Temple and Schur bounds for Mn₃Fe as a triangle with a dangling site

Site 1 is Fe³⁺ (s = 5/2); sites 2, 3, 4 are Mn²⁺ (s = 5/2). H = Σ J Sᵢ·Sⱼ over 4 bonds (model values, cm⁻¹):
J = 10 on 1–3
J = 8 on 1–2
J = 4 on 3–4
J = 1 on 2–3
Bound E(S), the lowest energy of total spin S, and find the ground state's spin.

Bounds are rounded outwards (lower ones down, upper ones up), and the squared elements w and the terms of Schur's sum are rounded up. Errors and differences come from the printed numbers.

With S(…) summing spins, H is H₀ = S₂·S₃ + 8 S₁·S(2,3) plus V = 2 S₁·S₃ + 4 S₃·S₄. If S(2,3) and S(1,2,3) have spins a and b, H₀ has Kambe's levels ε = −3.5 a(a+1) + 4 b(b+1) − 43.75. Piece by piece,
  2 S₃·S(1,4) ≥ −2×(5/2)×(5 + 1) = −30
  2 S₃·S₄ ≥ −2×(5/2)×(5/2 + 1) = −17.5
Pairs in several pieces get their full J: 2×2 = 4 on 3–4. So V ≥ −30 − 17.5 = −47.5.

By Weyl, a sector's nth level is at least its nth ε − 47.5; ρ is this bound for n = 2. Its first Kambe state has ⟨H⟩ = η ≥ E, where each bond of V adds J × projection factors × the dot product of the groups it joins. V's squared elements w to other states follow from 6j symbols, and only nonzero ones are listed. Temple gives E ≥ η − Σw/(ρ − η) if η < ρ. The Schur complement gives E ≥ L if L < ρ and Σ w/(ε − 47.5 − L) ≤ η − L.

S = 0, 6 multiplets: (a, b) = (5, 5/2) at ε = −113.75, (4, 5/2) at −78.75, (3, 5/2) at −50.75, (2, 5/2) at −29.75, …
  η = −113.75 + 2×(1/2)×(−15) + 4×(6/7)×(−35/4) = −158.75, and ρ = −126.25.
  To (4, 5/2) at −78.75: w = (2 − 4)²×275/144 < 7.639
  Temple: E ≥ −158.75 − 7.639/32.5 ≥ −158.986.
  Schur: L = −158.984 works, as 7.639/32.734 ≤ 0.2334 ≤ 0.234.

S = 1, 15 multiplets: (a, b) = (5, 5/2) at ε = −113.75, (4, 3/2) at −98.75, (5, 7/2) at −85.75, (4, 5/2) at −78.75, …
  η = −113.75 + 2×(1/2)×(−15) + 4×(6/7)×(−31/4) = −4349/28, between −155.3215 and −155.3214, and ρ = −146.25.
  To (4, 3/2) at −98.75: w = 4²×77/54 < 22.82
  To (5, 7/2) at −85.75: w = 4²×75/98 < 12.25
  To (4, 5/2) at −78.75: w = (35×2 − 31×4)²×11/7056 < 4.546
  To (4, 7/2) at −50.75: w = 4²×25/2646 < 0.1512
  Temple: E ≥ −155.3215 − 39.7672/9.0714 ≥ −159.706.
  Schur: L = −157.92 works, as 22.82/11.67 + 12.25/24.67 + 4.546/31.67 + 0.1512/59.67 ≤ 1.9555 + 0.4966 + 0.1436 + 0.0026 = 2.5983 ≤ 2.5985.

S = 2, 21 multiplets: (a, b) = (5, 5/2) at ε = −113.75, (4, 3/2) at −98.75, (5, 7/2) at −85.75, (3, 1/2) at −82.75, …
  η = −113.75 + 2×(1/2)×(−15) + 4×(6/7)×(−23/4) = −4157/28, between −148.4643 and −148.4642, and ρ = −146.25.
  To (4, 3/2) at −98.75: w = 4²×11/3 < 58.67
  To (5, 7/2) at −85.75: w = 4²×405/196 < 33.07
  To (4, 5/2) at −78.75: w = (35×2 − 23×4)²×11/7056 < 0.7546
  To (4, 7/2) at −50.75: w = 4²×5/196 < 0.4082
  Temple: E ≥ −148.4643 − 92.9028/2.2142 ≥ −190.423, worse than Weyl's −161.25.
  Schur: L = −155.981 works, as 58.67/9.731 + 33.07/22.731 + 0.7546/29.731 + 0.4082/57.731 ≤ 6.0292 + 1.4549 + 0.0254 + 0.0071 = 7.5166 ≤ 7.5167.

S = 3, 24 multiplets: (a, b) = (5, 5/2) at ε = −113.75, (4, 3/2) at −98.75, (5, 7/2) at −85.75, (3, 1/2) at −82.75, …
  η = −113.75 + 2×(1/2)×(−15) + 4×(6/7)×(−11/4) = −3869/28, between −138.1786 and −138.1785, and ρ = −146.25.
  To (4, 3/2) at −98.75: w = 4²×11/2 = 88
  To (5, 7/2) at −85.75: w = 4²×675/196 < 55.11
  To (4, 5/2) at −78.75: w = (35×2 − 11×4)²×11/7056 < 1.054
  To (4, 7/2) at −50.75: w = 4²×25/588 < 0.6803
  Temple fails, as η ≥ ρ.
  Schur: L = −153.356 works, as 88/7.106 + 55.11/20.106 + 1.054/27.106 + 0.6803/55.106 ≤ 12.384 + 2.741 + 0.0389 + 0.0124 = 15.1763 ≤ 15.1774.

Diagonalization certifies −158.903176 ≤ E(0) ≤ −158.903175. Errors from that upper end, relative to η − E ≈ −158.75 + 158.903175 = 0.153175, with Schur and Ritz keeping the lowest Kambe states exactly:
  Weyl: ≥ −161.25 (1532%)
  Temple: ≥ −158.986 (54%)
  1 state: ≥ −158.984 (53%), ≤ −158.75 (100%)
  2 states: ≥ −158.90360 (0.28%), ≤ −158.90231 (0.56%)
  3 states: ≥ −158.903178 (<0.01%), ≤ −158.903171 (<0.01%)
Second-order perturbation theory, −158.75 − 7.639/35 ≈ −158.968, is too low by 42% of η − E.

For other spins Weyl gives E(4) ≥ −161.25 from (5, 5/2), E(5) ≥ −161.25 from (5, 5/2), E(6) ≥ −133.25 from (5, 7/2), and no less for the rest. Schur improves that to E(4) ≥ −150.111 and E(5) ≥ −135.601. So S = 0 is lowest, by between −157.92 + 158.903175 = 0.983175 and −155.3214 + 158.903176 = 3.581776 cm⁻¹.